Which importance score picks the best cubic operators

Example 1: CH₂=CH···H···AlH₂ with H1 1.08 Å from C2 and 2.84 Å from Al (doublet), in STO-3G

The reacting complex CH₂=CH···H···AlH₂, with H1 1.08 Å from C2 and 2.84 Å from Al, in a straight line. Its nuclei are fixed at these points, in Å:
H1 −0.391 −0.634 0
C2 −0.558 −1.701 0
C3 0.436 −2.563 0
H4 −1.589 −2.018 0
H5 0.269 −3.628 0
H6 1.467 −2.247 0
Al 0.049 2.172 0
H8 −1.159 3.147 0
H9 1.498 2.73 0
We keep 17 electrons in 18 localized ROHF/STO-3G orbitals of the doublet, and freeze 14 core electrons. Filled in Hartree–Fock: 1 = σ(H1–C2), 2 = σ(C2–C3), 3 = π(C2–C3), 4 = σ(C2–H4), 5 = σ(C3–H5), 6 = σ(C3–H6), 7 = σ(Al–H8), 8 = σ(Al–H9). Half filled: 9 = sp(Al). Empty: 10 = σ*(H1–C2), 11 = σ*(C2–C3), 12 = π*(C2–C3), 13 = σ*(C2–H4), 14 = σ*(C3–H5), 15 = σ*(C3–H6), 16 = p(Al), 17 = σ*(Al–H8), 18 = σ*(Al–H9).

H is the Hamiltonian in these orbitals, defined by its integrals rounded to doubles, and E₀ is its lowest doublet energy, in this finite basis and not the continuum. Energies are in millihartree, measured from the Hartree–Fock energy, rounded to −317.14907 hartree. Hartree–Fock means the solution that our iterations reach, which need not be the lowest. Bounds are proved, rounding errors included, and other numbers are only computed. The bounds are rounded outwards, and the windows between them come from the printed numbers. A solve can stop short of its optimum, usually by under 0.1 millihartree, so two solves of the same program can differ slightly.

A lower bound L comes from a semidefinite program that writes H − L as a sum of squares, plus terms that vanish at this electron number and spin. The P, Q and G conditions supply the squares O†O in which O is a sum of terms a_p a_q (P), of terms a†_p a†_q (Q), or of terms a†_p a_q and a constant (G). The T2′ condition supplies (C + u)†(C + u) + (C + v)(C + v)†, whose three-body parts cancel. Here C is a sum of cubic terms a†_p a_q a_r, and u and v are sums of single annihilators. We take the state with S_z = S, and use the terms of T2′ that change S_z by ½. The dual program minimizes the energy over one- and two-electron density matrices that give the vanishing terms a zero mean and no allowed square a negative one. No real state need have these relaxed density matrices. A square's mean is a quadratic form in its coefficients, so each condition says that this form's matrix has no negative eigenvalue. To write it, we normal-order the terms with respect to Hartree–Fock, and count distinct products of spin-orbital operators as orthonormal.

An upper bound comes from a trial state, for which we try two or more choices of orbitals and starting point, suggested by a rough solve with T2′, and keep the most promising. Apart from the bound, we compute the state's second-order perturbation correction, from a random sample of its terms if there are too many to sum.

A selected-CI trial state of about 500,000 determinants in localized orbitals gives E₀ ≤ −195.8, and second-order perturbation theory would lower its energy by 0.05. P, Q and G give E₀ ≥ −248.6, so the window between the bounds is 52.8 wide.

The whole T2′ matrix has rows for 18³ = 5832 index triples pqr. It gives E₀ ≥ −196.9, a window of 1.1. We now start from no triples, and add them in batches. In each round every score below proposes the remaining triples that it ranks highest, we solve with each proposal, and we keep the one that gains most. The batches' sizes are drawn at random, first as 2% to 4% of all triples and then as 45% to 90% of those that we have, and rounded to one figure. We stop once we have 97% of the whole matrix's gain, or when the next batch, before rounding, would take us past 70% of its triples. The triples pqr and prq go together, with the larger of their scores. We work out the scores with energies in hartree, and add 10⁻⁷ d_p d_q d_r to break ties. Here d_p is how far the trial state's occupation of p lies from Hartree–Fock's, plus 1 if p is half filled.
- least change: the least of d_p, d_q and d_r.
- product: d_p d_q d_r.
- occupied annihilators: how many of q and r are occupied in Hartree–Fock.
- exchange: the exchange integral (pq|qp) times d_r.
- eigenvectors: the squared coefficient of the triple in the ten lowest eigenvectors of the whole T2′ matrix at the present relaxed density matrices, each weighted by the size of its eigenvalue, and averaged over pqr and prq.
- random: a random number.

In order of the orbitals, d = 0.022, 0.019, 0.110, 0.022, 0.022, 0.022, 0.030, 0.030, 1.001, 0.021, 0.019, 0.110, 0.021, 0.021, 0.021, 0.011, 0.025, 0.025.

Before trying a change, we find the lowest and the fifth-lowest eigenvalue of the enlarged T2′ matrix at the present relaxed density matrices, in thousandths. A negative eigenvalue is a violation, and any above −0.05 is shown as 0. For each proposal we also give its two highest triples, and its commonest patterns. A pattern such as e†ff says that p is an empty valence orbital and q and r are filled, and h is half filled.

Round 1, with a batch of at most 100 triples.
score | highest triples | patterns | lowest eigenvalue | fifth
least change | (9,9,9) (9,12,9) | f†fh 18%, f†fe 12%, f†ff 11% | −1.1 | −0.2
product | (9,9,9) (9,12,9) | h†he 18%, h†fh 16%, f†fh 10% | −0.7 | 0
occupied annihilators | (9,9,9) (12,9,9) | f†fh 26%, e†fh 26%, h†fh 16% | −1.1 | 0
exchange | (2,9,2) (6,9,6) | e†he 18%, f†fh 16%, f†he 16% | −3.5 | −0.9
eigenvectors | (12,3,3) (16,16,9) | e†ee 38%, f†ff 18%, e†fe 12% | −8.8 | −3.6
random | (11,8,8) (13,17,6) | e†fe 30%, f†fe 18%, f†ee 14% | −0.8 | 0
Gains (here and below, from the unrounded bounds), largest first: eigenvectors 2.8, exchange 0.12, random 0.02, least change 0.00, product 0.00, occupied annihilators 0.00.
The best proposal makes 99 triples and gives E₀ ≥ −245.8, a window of 50.0.

Round 2, with a batch of at most 50 triples.
score | highest triples | patterns | lowest eigenvalue | fifth
least change | (9,9,9) (9,12,9) | f†fh 12% | −2.5 | −0.8
product | (9,9,9) (9,12,9) | h†fh 32%, h†he 32%, f†hh 16% | −3.4 | −2.1
occupied annihilators | (9,9,9) (12,9,9) | h†fh 33%, e†hh 18%, f†hh 16% | −3.4 | −1.1
exchange | (2,9,2) (6,9,6) | e†he 33%, f†fh 24%, f†he 20% | −6.7 | −1.4
eigenvectors | (3,12,12) (12,12,3) | f†ff 36%, e†fe 24%, f†fe 16% | −7.6 | −3.0
random | (10,17,9) (16,15,6) | e†fe 29%, f†ee 27%, e†ff 16% | −2.5 | −0.8
Gains, largest first: eigenvectors 2.2, product 0.51, random 0.44, exchange 0.42, occupied annihilators 0.27, least change 0.19.
The best proposal makes 149 triples and gives E₀ ≥ −243.6, a window of 47.8.

Round 3, with a batch of at most 100 triples.
score | highest triples | patterns | lowest eigenvalue | fifth
least change | (9,9,9) (12,9,9) | f†ff 16%, f†fe 12%, f†fh 10% | −3.8 | −1.7
product | (9,9,9) (12,9,9) | h†fh 16%, h†he 16%, f†fh 10% | −4.2 | −2.7
occupied annihilators | (9,9,9) (12,9,9) | f†fh 26%, e†fh 26%, h†fh 16% | −4.0 | −1.5
exchange | (2,9,2) (6,9,6) | f†fh 16%, f†he 16%, e†fh 16% | −6.3 | −2.3
eigenvectors | (15,15,15) (6,15,6) | e†fe 30%, e†ee 19%, f†ff 14% | −7.5 | −5.0
random | (10,17,2) (16,13,4) | e†fe 34%, e†ee 19%, f†ee 18% | −1.7 | −1.0
Gains, largest first: eigenvectors 3.8, exchange 0.87, product 0.79, random 0.67, least change 0.49, occupied annihilators 0.40.
The best proposal makes 248 triples and gives E₀ ≥ −239.8, a window of 44.0.

Round 4, with a batch of at most 200 triples.
score | highest triples | patterns | lowest eigenvalue | fifth
least change | (12,9,9) (9,12,12) | f†fe 14%, e†fe 10% | −10.2 | −8.3
product | (12,9,9) (3,9,9) | f†he 14%, e†he 14%, e†fh 13% | −4.0 | −2.1
occupied annihilators | (12,9,9) (3,9,9) | f†fh 34%, e†fh 34%, h†ff 20% | −4.1 | −2.5
exchange | (2,9,2) (6,9,6) | e†he 27%, f†he 20%, e†fh 19% | −7.8 | −4.1
eigenvectors | (17,17,17) (7,17,17) | e†ee 25%, e†fe 18%, f†fe 17% | −12.8 | −11.0
random | (7,12,6) (15,3,1) | e†fe 23%, e†ff 15%, f†fe 14% | −3.6 | −2.1
Gains, largest first: eigenvectors 11.5, least change 4.5, random 2.9, exchange 2.8, occupied annihilators 1.9, product 1.0.
The best proposal makes 447 triples and gives E₀ ≥ −228.3, a window of 32.5.

Round 5, with a batch of at most 300 triples.
score | highest triples | patterns | lowest eigenvalue | fifth
least change | (12,9,9) (3,9,9) | f†fe 17%, e†fe 13% | −4.0 | −3.6
product | (12,9,9) (3,9,9) | f†fh 19%, f†he 16%, e†fh 15% | −2.9 | −2.7
occupied annihilators | (12,9,9) (3,9,9) | e†fh 39%, f†fh 35%, h†ff 19% | −3.5 | −3.0
exchange | (2,9,2) (6,9,6) | e†he 22%, f†he 19%, e†fh 19% | −8.1 | −3.5
eigenvectors | (18,18,9) (14,18,11) | f†fe 29%, e†fe 19%, f†ff 12% | −14.3 | −12.1
random | (3,14,7) (13,18,6) | f†fe 24%, e†fe 20%, f†ee 16% | −2.6 | −1.7
Gains, largest first: eigenvectors 8.7, least change 3.0, exchange 2.5, product 2.0, random 2.0, occupied annihilators 1.8.
The best proposal makes 746 triples and gives E₀ ≥ −219.6, a window of 23.8.

Round 6, with a batch of at most 500 triples.
score | highest triples | patterns | lowest eigenvalue | fifth
least change | (12,9,9) (3,9,9) | f†fe 21%, f†ff 14%, e†ff 12% | −1.7 | −1.2
product | (12,9,9) (3,9,9) | f†fh 18%, f†he 17%, e†fh 16% | −2.0 | −1.3
occupied annihilators | (12,9,9) (3,9,9) | e†fh 27%, f†fh 20%, f†ff 20% | −2.1 | −1.2
exchange | (4,9,4) (13,13,9) | f†fe 18%, e†fe 17%, e†fh 13% | −2.3 | −1.9
eigenvectors | (10,13,4) (13,10,1) | e†fe 36%, f†fe 29%, e†ee 14% | −7.4 | −5.9
random | (12,18,11) (14,12,10) | e†fe 27%, f†fe 19%, f†ee 11% | −2.1 | −1.4
Gains, largest first: eigenvectors 12.0, random 2.3, exchange 1.8, occupied annihilators 1.5, least change 1.2, product 0.93.
The best proposal makes 1246 triples and gives E₀ ≥ −207.7, a window of 11.9.

Round 7, with a batch of at most 600 triples.
score | highest triples | patterns | lowest eigenvalue | fifth
least change | (12,9,9) (3,9,9) | f†fe 21%, f†ff 15%, e†ff 12% | −1.3 | −0.9
product | (12,9,9) (3,9,9) | f†he 18%, e†fh 18%, h†fe 16% | −1.4 | −1.0
occupied annihilators | (12,9,9) (3,9,9) | e†ff 27%, f†ff 23%, e†fh 23% | −2.8 | −1.0
exchange | (4,9,4) (13,13,9) | f†fe 17%, e†fe 14%, f†he 11% | −1.3 | −1.2
eigenvectors | (16,10,1) (16,12,3) | e†fe 25%, f†fe 20%, e†ee 18% | −2.2 | −1.2
random | (1,13,9) (13,11,9) | e†fe 22%, f†fe 17%, f†ee 14% | −1.0 | −0.7
Gains, largest first: exchange 3.3, random 1.6, eigenvectors 1.2, product 0.85, least change 0.82, occupied annihilators 0.79.
The best proposal makes 1846 triples and gives E₀ ≥ −204.4, a window of 8.6.

Round 8, with a batch of at most 1000 triples.
score | highest triples | patterns | lowest eigenvalue | fifth
least change | (12,9,9) (3,9,9) | f†fe 24%, f†ff 21%, e†ff 14% | −0.8 | −0.5
product | (12,9,9) (3,9,9) | f†fe 13%, h†fe 11%, e†fe 11% | −0.7 | −0.5
occupied annihilators | (12,9,9) (3,9,9) | e†ff 48%, f†ff 31% | −2.3 | −2.1
exchange | (10,14,1) (6,15,10) | e†fe 22%, f†fe 14%, f†ee 13% | −1.8 | −1.2
eigenvectors | (2,6,3) (16,10,1) | e†fe 29%, f†fe 20%, e†ee 16% | −1.8 | −1.7
random | (10,4,4) (3,13,10) | e†fe 24%, f†fe 19%, e†ee 14% | −1.0 | −0.8
Gains, largest first: occupied annihilators 5.1, eigenvectors 4.2, exchange 3.0, random 2.3, least change 0.59, product 0.40.
The best proposal makes 2846 triples and gives E₀ ≥ −199.3, a window of 3.5.

So 49% of the triples gain 49.3 of the possible 51.7, or 95%.

Example 2: triplet meta-benzyne with its C5–H9 bond stretched to 1.40 Å, in STO-3G

The definitions and methods carry over from above, with every symbol now referring to this example.

Triplet meta-benzyne (C₆H₄, SMILES [c]1c[c]ccc1, with its heavy atoms numbered from the left), with its C5–H9 bond stretched from 1.08 to 1.40 Å. Its nuclei are fixed at these points, in Å:
C1 0 −1.17 −0.746
C2 0 0 −1.461
C3 0 1.17 −0.746
C4 0 1.215 0.62
C5 0 0 1.3
C6 0 −1.215 0.62
H7 0 0 −2.542
H8 0 2.149 1.161
H9 0 0 2.7
H10 0 −2.149 1.161
We keep 28 electrons in 28 localized ROHF/STO-3G orbitals of the triplet, and freeze 12 core electrons. Filled in Hartree–Fock: 1 = σ(C1–C2), 2 = π(C1–C2–C3), 3 = π(C1–C6–C5), 4 = σ(C1–C6), 5 = σ(C2–C3), 6 = σ(C2–H7), 7 = σ(C3–C4), 8 = π(C3–C4–C5), 9 = σ(C4–C5), 10 = σ(C4–H8), 11 = σ(C5–C6), 12 = σ(C5–H9), 13 = σ(C6–H10). Half filled: 14 = sp(C1), 15 = sp(C3). Empty: 16 = σ*(C1–C2), 17 = π*(C2–C1–C6), 18 = σ*(C1–C6), 19 = σ*(C2–C3), 20 = π*(C2–C3–C4), 21 = σ*(C2–H7), 22 = σ*(C3–C4), 23 = σ*(C4–C5), 24 = π*(C4–C5–C6), 25 = σ*(C4–H8), 26 = σ*(C5–C6), 27 = σ*(C5–H9), 28 = σ*(C6–H10).

H is the Hamiltonian in these orbitals, defined by its integrals rounded to doubles, and E₀ is its lowest triplet energy, in this finite basis and not the continuum. Energies are in millihartree, measured from the Hartree–Fock energy, rounded to −226.51965 hartree.

A selected-CI trial state of about 1 million determinants in localized orbitals gives E₀ ≤ −399.5, and second-order perturbation theory would lower its energy by 12.0. P, Q and G give E₀ ≥ −613.8, so the window between the bounds is 214.3 wide.

The whole T2′ matrix has rows for 28³ = 21952 index triples pqr. It gives E₀ ≥ −422.5, a window of 23.0. We now start from no triples, and add them in batches. Here d_p is how far the trial state's occupation of p lies from Hartree–Fock's, plus 1 if p is half filled, and Γ_ps,qr = Σ_στ ⟨a†_pσ a†_sτ a_rτ a_qσ⟩ is the two-electron density matrix.
- median change: the median of d_p, d_q and d_r.
- discrepancy: the sum over s of the squared difference between the present relaxed Γ_ps,qr and the trial state's.
- weighted eigenvectors: the triple's diagonal element in the whole T2′ matrix at the present relaxed density matrices, times its squared coefficient in the ten lowest eigenvectors, each weighted by the size of its eigenvalue, and averaged over pqr and prq.

In order of the orbitals, d = 0.020, 0.096, 0.096, 0.019, 0.020, 0.021, 0.019, 0.096, 0.020, 0.020, 0.020, 0.054, 0.020, 1.002, 1.002, 0.019, 0.098, 0.018, 0.019, 0.098, 0.020, 0.018, 0.020, 0.094, 0.020, 0.020, 0.054, 0.020.

Round 1, with a batch of at most 700 triples.
score | highest triples | patterns | lowest eigenvalue | fifth
least change | (15,15,15) (14,15,15) | f†fe 12%, e†fe 10% | −38.8 | −32.1
median change | (15,15,15) (14,15,15) | h†fh 15%, h†he 15%, e†he 14% | −6.0 | −5.0
product | (15,15,15) (15,15,14) | h†fh 15%, h†he 15% | −21.7 | −15.7
discrepancy | (2,12,2) (8,8,3) | f†ff 44%, f†fe 12% | −10.2 | −5.6
eigenvectors | (24,24,17) (24,24,20) | f†fe 14%, f†ff 14%, e†fe 12% | −61.2 | −46.0
weighted eigenvectors | (24,3,3) (24,8,8) | e†ff 28%, f†ee 21% | −63.4 | −49.1
Gains (here and below, from the unrounded bounds), largest first: weighted eigenvectors 18.0, eigenvectors 14.7, least change 3.2, product 0.95, discrepancy 0.92, median change 0.16.
The best proposal makes 700 triples and gives E₀ ≥ −595.8, a window of 196.3.

Round 2, with a batch of at most 600 triples.
score | highest triples | patterns | lowest eigenvalue | fifth
least change | (15,15,15) (14,15,15) | f†fh 11%, h†fe 11%, e†he 11% | −18.2 | −10.9
median change | (15,15,15) (14,15,15) | e†he 17%, h†fh 14%, h†he 14% | −14.4 | −7.4
product | (15,15,15) (15,15,14) | h†fh 14%, h†he 14%, f†fh 10% | −17.1 | −7.7
discrepancy | (8,12,8) (3,12,3) | f†ff 47%, f†fe 14%, e†fe 10% | −16.2 | −12.9
eigenvectors | (27,27,24) (24,27,24) | e†ee 24%, f†ff 17%, f†fe 15% | −29.4 | −22.3
weighted eigenvectors | (5,19,19) (1,16,16) | e†ff 45%, e†fh 21%, f†ee 16% | −26.9 | −18.7
Gains, largest first: weighted eigenvectors 13.6, eigenvectors 10.6, discrepancy 7.0, median change 2.0, least change 1.6, product 1.4.
The best proposal makes 1299 triples and gives E₀ ≥ −582.3, a window of 182.8.

Round 3, with a batch of at most 1000 triples.
score | highest triples | patterns | lowest eigenvalue | fifth
least change | (15,15,15) (14,15,15) | f†fe 14%, f†fh 13%, e†fe 11% | −20.4 | −15.1
median change | (15,15,15) (14,15,15) | e†he 19%, e†ee 12%, h†fe 11% | −16.4 | −12.8
product | (15,15,15) (15,15,14) | f†fh 18%, h†fe 15%, e†he 14% | −13.2 | −11.6
discrepancy | (2,12,2) (8,12,8) | f†ff 31%, f†fe 17%, f†fh 14% | −21.0 | −18.4
eigenvectors | (14,14,14) (15,15,15) | e†ee 22%, f†ff 20%, f†fe 20% | −27.6 | −23.3
weighted eigenvectors | (6,21,21) (23,8,8) | e†ff 34%, f†ee 20% | −30.8 | −26.8
Gains, largest first: weighted eigenvectors 60.4, eigenvectors 43.1, discrepancy 40.2, median change 10.8, least change 9.2, product 7.5.
The best proposal makes 2299 triples and gives E₀ ≥ −521.8, a window of 122.3.

Round 4, with a batch of at most 1000 triples.
score | highest triples | patterns | lowest eigenvalue | fifth
least change | (14,15,15) (15,14,14) | f†fe 18%, f†fh 13%, e†fe 12% | −14.7 | −12.3
median change | (14,15,15) (15,14,14) | e†he 18%, h†fe 13%, e†ee 10% | −13.0 | −8.2
product | (14,15,15) (15,14,14) | f†fh 22%, h†fe 18%, e†he 14% | −13.6 | −8.3
discrepancy | (12,12,3) (12,12,8) | f†ff 39%, f†fe 16%, e†fe 15% | −16.9 | −14.0
eigenvectors | (2,12,2) (27,27,12) | e†fe 31%, e†ee 24%, f†fe 21% | −24.9 | −20.7
weighted eigenvectors | (2,12,2) (26,15,9) | e†ff 18%, e†fe 16%, f†ee 14% | −24.8 | −20.2
Gains, largest first: eigenvectors 37.0, weighted eigenvectors 31.5, discrepancy 25.6, least change 12.6, median change 8.4, product 5.2.
The best proposal makes 3299 triples and gives E₀ ≥ −484.8, a window of 85.3.

Round 5, with a batch of at most 2000 triples.
score | highest triples | patterns | lowest eigenvalue | fifth
least change | (14,15,15) (15,14,14) | f†ff 23%, f†fe 22%, f†fh 15% | −11.1 | −9.4
median change | (14,15,15) (15,14,14) | f†fe 14%, f†fh 13%, h†fe 11% | −11.9 | −10.1
product | (14,15,15) (15,14,14) | f†fh 20%, h†fe 17%, e†he 16% | −7.5 | −5.7
discrepancy | (12,12,2) (1,2,1) | f†fh 16%, e†ff 16%, f†ee 13% | −16.7 | −15.0
eigenvectors | (21,21,6) (6,21,6) | f†fe 23%, e†fe 22%, f†ff 16% | −20.8 | −17.8
weighted eigenvectors | (14,21,21) (15,21,21) | f†ee 21%, f†fe 15%, e†fe 12% | −22.2 | −18.7
Gains, largest first: weighted eigenvectors 33.2, eigenvectors 29.4, discrepancy 28.0, median change 16.1, least change 11.2, product 7.8.
The best proposal makes 5298 triples and gives E₀ ≥ −451.6, a window of 52.1.

Round 6, with a batch of at most 3000 triples.
score | highest triples | patterns | lowest eigenvalue | fifth
least change | (15,14,14) (17,15,15) | f†fe 23%, f†ff 17%, e†fe 12% | −4.3 | −3.5
median change | (15,14,14) (17,15,15) | f†fe 14%, e†fe 12%, f†fh 11% | −4.7 | −3.8
product | (15,14,14) (17,15,15) | f†fh 21%, h†fe 21%, e†he 21% | −4.3 | −3.8
discrepancy | (12,12,2) (9,9,2) | e†ff 20%, f†ee 15%, f†fe 14% | −4.4 | −4.1
eigenvectors | (24,23,9) (24,26,11) | f†fe 26%, e†fe 24%, f†ff 14% | −8.7 | −7.6
weighted eigenvectors | (24,23,9) (24,26,11) | f†fe 19%, e†fe 16%, f†ee 12% | −9.7 | −8.6
Gains, largest first: eigenvectors 17.9, weighted eigenvectors 17.1, discrepancy 14.4, product 7.4, median change 6.8, least change 4.9.
The best proposal makes 8298 triples and gives E₀ ≥ −433.7, a window of 34.2.

Round 7, with a batch of at most 7000 triples.
score | highest triples | patterns | lowest eigenvalue | fifth
least change | (17,15,14) (20,15,14) | f†fe 24%, e†fe 17%, f†ff 15% | −2.6 | −2.2
median change | (17,15,14) (20,15,14) | f†fe 24%, f†ff 15%, e†fe 15% | −2.3 | −2.0
product | (17,15,14) (20,15,14) | f†fe 18%, e†fe 17% | −2.0 | −1.7
discrepancy | (1,12,1) (5,12,5) | f†fe 20%, e†fe 18%, e†ff 15% | −3.6 | −3.1
eigenvectors | (9,26,9) (26,26,9) | f†fe 25%, e†fe 25%, f†ff 11% | −4.2 | −3.7
weighted eigenvectors | (2,27,24) (11,12,12) | f†fe 22%, e†fe 21%, f†ff 11% | −4.3 | −3.7
Gains, largest first: discrepancy 10.2, weighted eigenvectors 8.7, eigenvectors 8.2, least change 6.3, median change 5.7, product 4.9.
The best proposal makes 15298 triples and gives E₀ ≥ −423.5, a window of 24.0.

So 70% of the triples gain 190.3 of the possible 191.3, or 99%.